Conserved strings in an Ising–XXZ model on a tree of five sites

Each site has a spin ½ with Pauli matrices X, Y, Z, and a string is a product of these. Find the lowest eigenvalue E₀, and the next, of
  (a) H = −3Z₁Z₂ − 3Z₂Z₃ − 3Z₂Z₄ − 3Z₄Z₅ + 2X₂X₄ + 2Y₂Y₄
  (b) H = −Z₁Z₂ − Z₂Z₃ − 2Z₂Z₄ − Z₄Z₅ + X₂X₄ + Y₂Y₄
  (c) H = −2Z₁Z₂ − 2Z₂Z₃ − 2Z₂Z₄ − 2Z₄Z₅ + X₂X₄ + Y₂Y₄
  (d) H = 3Z₁Z₂ + 3Z₂Z₃ + 3Z₂Z₄ + 3Z₄Z₅ + 2X₂X₄ + 2Y₂Y₄

Lower bounds are rounded down. Percentages come from the rounded numbers as printed.

(a) A sum Σ aP of mutually anticommuting strings squares to Σ a², so it is at least −√(Σ a²). Splitting the terms into such groups,
  −3Z₂Z₃ + 2X₂X₄ ≥ −√(9 + 4) = −√13
  2Y₂Y₄ − 3Z₄Z₅ ≥ −√(4 + 9) = −√13
  −3Z₁Z₂ − 3Z₂Z₄ ≥ −6 (term by term)
and E₀ ≥ −6 − 2√13 ≥ −13.2112.

The independent strings q₁ = Z₁Z₃, q₂ = Z₂Z₄ and q₃ = Z₁Z₂Z₄Z₅ commute with each other and with every term, so each can be set to ±1. Since Z₂Z₃ = q₁·Z₁Z₂, Z₄Z₅ = q₃·Z₁Z₂, Y₂Y₄ = −q₂·X₂X₄, Z₂Z₄ = q₂,
  H = −3q₂ + (−3 − 3q₁ − 3q₃)Z₁Z₂ + (2 − 2q₂)X₂X₄.
Here Z₁Z₂ and X₂X₄ anticommute. In a sector their sum is traceless, and gives a square root with either sign.

Each row is a sector. Its lowest level is the constant, if any, minus the length of each vector of coefficients.
q₁ q₂ q₃ | constant | coefficients of Z₁Z₂, X₂X₄ | lowest level
+ + + | −3 | (−9, 0) | −12
+ + − | −3 | (−3, 0) | −6
+ − + | 3 | (−9, 4) | 3 − √97 ≈ −6.849
+ − − | 3 | (−3, 4) | −2
− + + | −3 | (−3, 0) | −6
− + − | −3 | (3, 0) | −6
− − + | 3 | (−3, 4) | −2
− − − | 3 | (3, 4) | −2

Each choice of the q's and of the roots' signs holds two states. So E₀ = −12, with two states. The next level is 3 − √97, and the gap is 15 − √97 ≈ 5.1511. The first bound was 10% too low.

(b) Grouping the terms,
  −Z₂Z₃ + X₂X₄ ≥ −√(1 + 1) = −√2
  Y₂Y₄ − Z₄Z₅ ≥ −√(1 + 1) = −√2
  −Z₁Z₂ − 2Z₂Z₄ ≥ −3 (term by term)
and E₀ ≥ −3 − 2√2 ≥ −5.8285.

As before,
  H = −2q₂ + (−1 − q₁ − q₃)Z₁Z₂ + (1 − q₂)X₂X₄.

q₁ q₂ q₃ | constant | coefficients of Z₁Z₂, X₂X₄ | lowest level
+ + + | −2 | (−3, 0) | −5
+ + − | −2 | (−1, 0) | −3
+ − + | 2 | (−3, 2) | 2 − √13 ≈ −1.606
+ − − | 2 | (−1, 2) | 2 − √5 ≈ −0.236
− + + | −2 | (−1, 0) | −3
− + − | −2 | (1, 0) | −3
− − + | 2 | (−1, 2) | 2 − √5 ≈ −0.236
− − − | 2 | (1, 2) | 2 − √5 ≈ −0.236

Each choice of the q's and of the roots' signs holds two states. So E₀ = −5, with two states. The next level is −3, and the gap is 2. The first bound was 17% too low.

(c) Grouping the terms,
  −2Z₂Z₃ + X₂X₄ ≥ −√(4 + 1) = −√5
  Y₂Y₄ − 2Z₄Z₅ ≥ −√(1 + 4) = −√5
  −2Z₁Z₂ − 2Z₂Z₄ ≥ −4 (term by term)
and E₀ ≥ −4 − 2√5 ≥ −8.4722.

As before,
  H = −2q₂ + (−2 − 2q₁ − 2q₃)Z₁Z₂ + (1 − q₂)X₂X₄.

q₁ q₂ q₃ | constant | coefficients of Z₁Z₂, X₂X₄ | lowest level
+ + + | −2 | (−6, 0) | −8
+ + − | −2 | (−2, 0) | −4
+ − + | 2 | (−6, 2) | 2 − 2√10 ≈ −4.325
+ − − | 2 | (−2, 2) | 2 − 2√2 ≈ −0.828
− + + | −2 | (−2, 0) | −4
− + − | −2 | (2, 0) | −4
− − + | 2 | (−2, 2) | 2 − 2√2 ≈ −0.828
− − − | 2 | (2, 2) | 2 − 2√2 ≈ −0.828

Each choice of the q's and of the roots' signs holds two states. So E₀ = −8, with two states. The next level is 2 − 2√10, and the gap is 10 − 2√10 ≈ 3.6754. The first bound was 5.9% too low.

(d) Grouping the terms,
  3Z₂Z₃ + 2X₂X₄ ≥ −√(9 + 4) = −√13
  2Y₂Y₄ + 3Z₄Z₅ ≥ −√(4 + 9) = −√13
  3Z₁Z₂ + 3Z₂Z₄ ≥ −6 (term by term)
and E₀ ≥ −6 − 2√13 ≥ −13.2112.

As before,
  H = 3q₂ + (3 + 3q₁ + 3q₃)Z₁Z₂ + (2 − 2q₂)X₂X₄.

q₁ q₂ q₃ | constant | coefficients of Z₁Z₂, X₂X₄ | lowest level
+ + + | 3 | (9, 0) | −6
+ + − | 3 | (3, 0) | 0
+ − + | −3 | (9, 4) | −3 − √97 ≈ −12.849
+ − − | −3 | (3, 4) | −8
− + + | 3 | (3, 0) | 0
− + − | 3 | (−3, 0) | 0
− − + | −3 | (3, 4) | −8
− − − | −3 | (−3, 4) | −8

Each choice of the q's and of the roots' signs holds two states. So E₀ = −3 − √97 ≈ −12.8489, with two states. The next level is −8, and the gap is −5 + √97 ≈ 4.8489. The first bound was 2.8% too low.